Local energies of the spin-(½, 1) XX bond-alternating chain with single-ion anisotropy and a field along x

Each cell n ∈ ℤ has spins aₙ and bₙ of lengths ½ and 1 (ħ = 1), and

H = Σₙ [aˣₙbˣₙ + aʸₙbʸₙ − 0.5 (bˣₙaˣₙ₊₁ + bʸₙaʸₙ₊₁) + (bᶻₙ)² − 1.5 (aˣₙ + bˣₙ)].

Bound the ground-state energy per cell, e, by Barta's inequality with Jastrow functions.

Bounds are rounded outwards (lower ones down, upper ones up). Gaps come from the printed bounds.

No pattern of turns by π about z, repeating every one or two cells, makes all off-diagonal elements negative. So replace each by minus its size, which gives an energy e′ ≤ e. The gaps below include e − e′. The ground state is then nonnegative, so for any ψ > 0, e′ is an average of the local energy Hψ/ψ per cell over configurations, and at least its minimum. For spins of length s and z component m, put ψ = φ Π √binomial(2s, s + m). A step from m to m ± 1 then contributes s ∓ m in place of a square root. A pattern lists the sites in the order a₁, b₁, a₂, … and repeats. In patterns, +, 0 and − are m = 1, 0 and −1.

For φ = 1 the local energy is −1.25 on ↑+, −3 on ↑0, −2.75 on ↑−, −2.125 on ↑+↑0 and −2.875 on ↑0↑−, and a search of all patterns finds nothing lower than −3.

For φ = Πₙ u^(2 aᶻₙbᶻₙ) v^((bᶻₙ)²) w^(2 bᶻₙaᶻₙ₊₁), lowering aᶻₙ and raising bᶻₙ multiplies φ by u^(−2bᶻₙ − 1) v^(2bᶻₙ + 1) w^(−2bᶻₙ₋₁ + 2aᶻₙ₊₁); lowering bᶻₙ and raising aᶻₙ₊₁, by u^(−2aᶻₙ + 2bᶻₙ₊₁) v^(−2bᶻₙ + 1) w^(2bᶻₙ − 1); lowering aᶻₙ, by u^(−2bᶻₙ) w^(−2bᶻₙ₋₁); lowering bᶻₙ, by u^(−2aᶻₙ) v^(−2bᶻₙ + 1) w^(−2aᶻₙ₊₁) (with the values before the move).

pattern | local energy | at u = 9/10, v = 17/21, w = 24/25
↑+ | 1 − 0.75u⁻²w⁻² − 1.5u⁻¹v⁻¹w⁻¹ | −2.1493
↑0 | −0.75 − 0.75(u⁻¹vw⁻¹ + uvw) − 0.5u⁻¹vw − 0.25uvw⁻¹ | −2.5988
↑− | 1 − 1.5uv⁻¹w − uv⁻¹w³ − 0.75u²w² − 0.5u³v⁻¹w | −2.5767
↑+↑0 | 0.5 − 0.375(u⁻² + w⁻² + uvw) − 0.75(u⁻¹v⁻¹w⁻¹ + u⁻¹vw⁻¹) | −2.4072
↑+↓− | 1 − 0.5u⁻³v⁻¹w − 0.75u⁻²w² − 1.5u⁻¹v⁻¹w | −2.6432
↑0↓0 | −0.75 − 0.75(u⁻¹vw⁻¹ + u⁻¹vw + uvw⁻¹) | −2.66953
↑−↓+ | 1 − uv⁻¹w⁻³ − 1.5uv⁻¹w⁻¹ − 0.75u²w⁻² | −2.6529
↑0↓+↓0↑− | 0.5 − 0.625u⁻¹vw − 0.375(w² + u²) − 1.5uv⁻¹w − 0.5uvw⁻¹ | −2.66944

Each piece of the local energy depends on at most four consecutive spins, so a configuration is a path through overlapping words, and the lowest is a cycle. The table shows a few, including the lowest from a search of them all, the pattern ↑0↓0, so e ≥ −2.6696.

A matrix-product state of bond dimension 16 gives e ≤ −1.66103. Each row below optimizes one factor for every product of z components of its type and of even degree. Distances count places in the order above. The factors printed above were simplified, so a row of the same type can do better. A gap is the distance to −1.66103 as a fraction of that bound's depth below the infinite-temperature energy of 2/3.

products | factors | e ≥ | gap | some lowest patterns | time
one site | 1 | −2.896 | 53% | ↓+, ↓0 | 0.01 s
pairs, distance ≤ 1 | 3 | −2.665 | 43% | ↑+↓−, ↑0↓0, ↑−↓+ | 0.01 s
pairs, distance ≤ 2 | 5 | −2.610 | 41% | ↑+↓−, ↑0↑0↑−, ↑0↑−↓0 | 0.04 s
pairs, distance ≤ 3 | 7 | −2.602 | 40% | ↑+↑+↓−↓−, ↑0↑0↓0↓0, ↑0↑−↓0↓+ | 0.05 s
pairs, distance ≤ 4 | 9 | −2.601 | 40% | ↓−, ↑+↓−, ↑−↓+ | 0.2 s
degree ≤ 4, distance ≤ 2 | 9 | −2.607 | 41% | ↑0↑−, ↑0↓0, ↓+↓0 | 0.04 s
degree ≤ 4, distance ≤ 3 | 19 | −2.597 | 40% | ↑0↓0↓+, ↑+↑+↓−↓−, ↑+↑0↓−↓0 | 0.2 s

So local energies and that state give −2.597 ≤ e ≤ −1.66103. The lower bound comes from the optimized factors of the row “degree ≤ 4, distance ≤ 3”, by a separate certificate that is not printed. For comparison, locally translation-invariant density matrices on five spins give e ≥ −1.66172 (0.06 s), a gap of 0.00069, which is 1356 times narrower than the 0.93597 of local energies. Altogether, with those density matrices, −1.66172 ≤ e ≤ −1.66103.